Stretching zero-point energy of bromo(ethyl)silane

Consider the 7 bonds to hydrogen of bromo(ethyl)silane (SMILES CC[SiH2]Br), with the dihedral Br–Si–C–C near 180°, leaving out all other motion: 1 and 2 are Si–H (1.490 Å, a = 1.48 Å⁻¹); 3 and 4 are C–H (1.104 Å, a = 1.95 Å⁻¹); 5 and 6 are C–H (1.103 Å, a = 1.94 Å⁻¹); 7 is C–H (1.102 Å, a = 1.94 Å⁻¹). With Δrᵢ a bond's extension and aᵢ its Morse parameter, let xᵢ = aᵢΔrᵢ ∈ ℝ, pᵢ = −i∂/∂xᵢ and yᵢ = 1 − exp(−xᵢ). Wilson's kinetic matrix and B3LYP/def2-SVP force constants, rounded and without couplings under 0.4%, give symmetric matrices g and f. In cm⁻¹, H = p·gp + y·fy, with

p·gp = 38(p₁² + p₂²) + 68.9(p₃² + p₄²) + 68.2(p₅² + p₆² + p₇²) − 0.87p₁p₂ − 2.9p₃p₄ − 3.2p₅p₆ − 3.1(p₅p₇ + p₆p₇),
y·fy = 32900(y₁² + y₂²) + 34300(y₃² + y₄²) + 35000(y₅² + y₆²) + 35100y₇² + 590y₁y₂ + 370(y₃y₄ + y₅y₆) + 420(y₅y₇ + y₆y₇).

Bound its lowest eigenvalue E. All claims are about this model, not about experiment.

Bounds, including any figure marked "at least", are rounded outwards (lower ones down, upper ones up); within lower bounds, ε and d·η/2 are rounded up, and the bonds' energies down. The percentages below come from the printed numbers.

Uncoupled, each bond would be a Morse oscillator with energy √(gᵢᵢfᵢᵢ) − gᵢᵢ/4, in all 2·1108.6234 + 2·1520.0681 + 2·1527.9419 + 1530.1475 = 9843.4143. Since |2gᵢⱼpᵢpⱼ| ≤ ε(gᵢᵢpᵢ² + gⱼⱼpⱼ²) for ε = |gᵢⱼ|/√(gᵢᵢgⱼⱼ), and likewise for f, paying for the cross terms leaves the shares (0.988, 0.988, 0.978, 0.978, 0.953, 0.953, 0.954) of the gᵢᵢ and (0.991, 0.991, 0.994, 0.994, 0.988, 0.988, 0.988) of the fᵢᵢ. So E ≥ 2·1096.99 + 2·1498.87 + 2·1482.92 + 1485.83 = 9643.39, and with one quantum in bond 1 the next level is at least 11781.07.

Completing a square with any vector field F(x) gives p·gp ≥ div F − F·g⁻¹F. Take F = N(y − η) for a matrix N with diagonal d, so that div F = Σdᵢ(1 − yᵢ), and put η = f⁻¹d/2. What remains is a quadratic form, and

E ≥ tr N − d·η/2 whenever f − Nᵀg⁻¹N ⪰ 0.

For N = diag(1116.6, 1116.6, 1525.1, 1525.1, 1517.3, 1517.3, 1520.6) that matrix has the pivots 85.3, 9.04, 527, 2.47, 1210, 882, 9.49, and E ≥ 9838.6 − 101.30. The choice N = √(gf) makes the matrix vanish. Its trace is half the sum of the harmonic frequencies 2233.4, 2238.9, 3036.8, 3050.3, 3098.4, 3117.7, 3117.9, which before their rounding is at least 9946.6637. It has d = (1118.07, 1118.07, 1537.16, 1537.16, 1544.67, 1544.67, 1546.88) and η = (0.0168, 0.0168, 0.0223, 0.0223, 0.0218, 0.0218, 0.0218), whose unrounded values give d·η/2 ≤ 103.6352.

From above, take the product of exp(−bᵢ(1 − mᵢ)xᵢ + bᵢyᵢ), with b = (29.42, 29.42, 22.31, 22.31, 22.65, 22.65, 22.69) and means ⟨y⟩ = m = (0.0168, 0.0168, 0.0223, 0.0223, 0.0218, 0.0218, 0.0218). Its energy is 4869.98 (kinetic) + 4870.82 (variances) + 103.56 (m·fm). Ritz's method multiplies it by polynomials in y. Each distance below is to the best opposite bound, 9843.038408 or 9843.038410, relative to the anharmonic correction 103.6352.

method | bound | distance | time
N diagonal | ≥ 9737.30 | 102% | 30 ms
N on bonds that meet (17 entries) | ≥ 9843.0285 | 0.0096% | 30 ms
N full (49 entries) | ≥ 9843.0285 | 0.0096% | 10 ms
degree 0 (1 function) | ≤ 9844.4 | 1.3% | 40 ms
degree 2 (36 functions) | ≤ 9843.059 | 0.020% | 40 ms
degree 4 (330 functions) | ≤ 9843.038441 | 3.2×10⁻⁵% | 70 ms
degree 6 (1716 functions) | ≤ 9843.038410 | 1.9×10⁻⁶% | 100 ms

Temple's inequality, with the variance 0.001897 at degree 6 and the next level's bound 11781.07, gives E ≥ 9843.038408. That beats the full N. So 9843.038408 ≤ E ≤ 9843.038410 for bromo(ethyl)silane, and the uncoupled value is too high by at least 0.37.

Forcing some entries of N to zero, and maximizing its trace again, shows what the 5 kinds of pair with the largest |NᵢⱼNⱼᵢ| are worth; the loss is the fall in the lower bound. Couplings are relative to the geometric mean of the diagonal, and the correlation of the y's is the Ritz state's.

pairs | bonds | in g | in f | correlation | loss
(5,6) | C–H, C–H | −0.023 | 0.005 | −0.014 | 28
(5,7) (6,7) | C–H, C–H | −0.023 | 0.006 | −0.014 | 36
(3,4) | C–H, C–H | −0.021 | 0.005 | −0.013 | 24
(1,2) | Si–H, Si–H | −0.011 | 0.009 | −0.010 | 2.7
(1,3) (2,4) | Si–H, C–H | 0 | 0 | 0.000 | <0.3

For other masses, recalculate the full N, and the Ritz value at degree 6 with b and m adapted to the new g. A deuteron on bond 1 makes g₁₁ = 19.69 and 9534.2679 ≤ E ≤ 9534.2779. A deuteron on bond 3 makes g₃₃ = 37.12 and 9441.892 ≤ E ≤ 9441.903. A deuteron on bond 5 makes g₅₅ = 36.75 and 9439.662 ≤ E ≤ 9439.674. A deuteron on bond 7 makes g₇₇ = 36.75 and 9439.075 ≤ E ≤ 9439.087. In this model deuterium therefore prefers bond 7 (C–H), by at least 0.57 cm⁻¹.

Gaps and ratios use the printed bounds unless stated. Intermediate decimals and uncertified values are each rounded from full precision. The final lower bound is from Temple's inequality.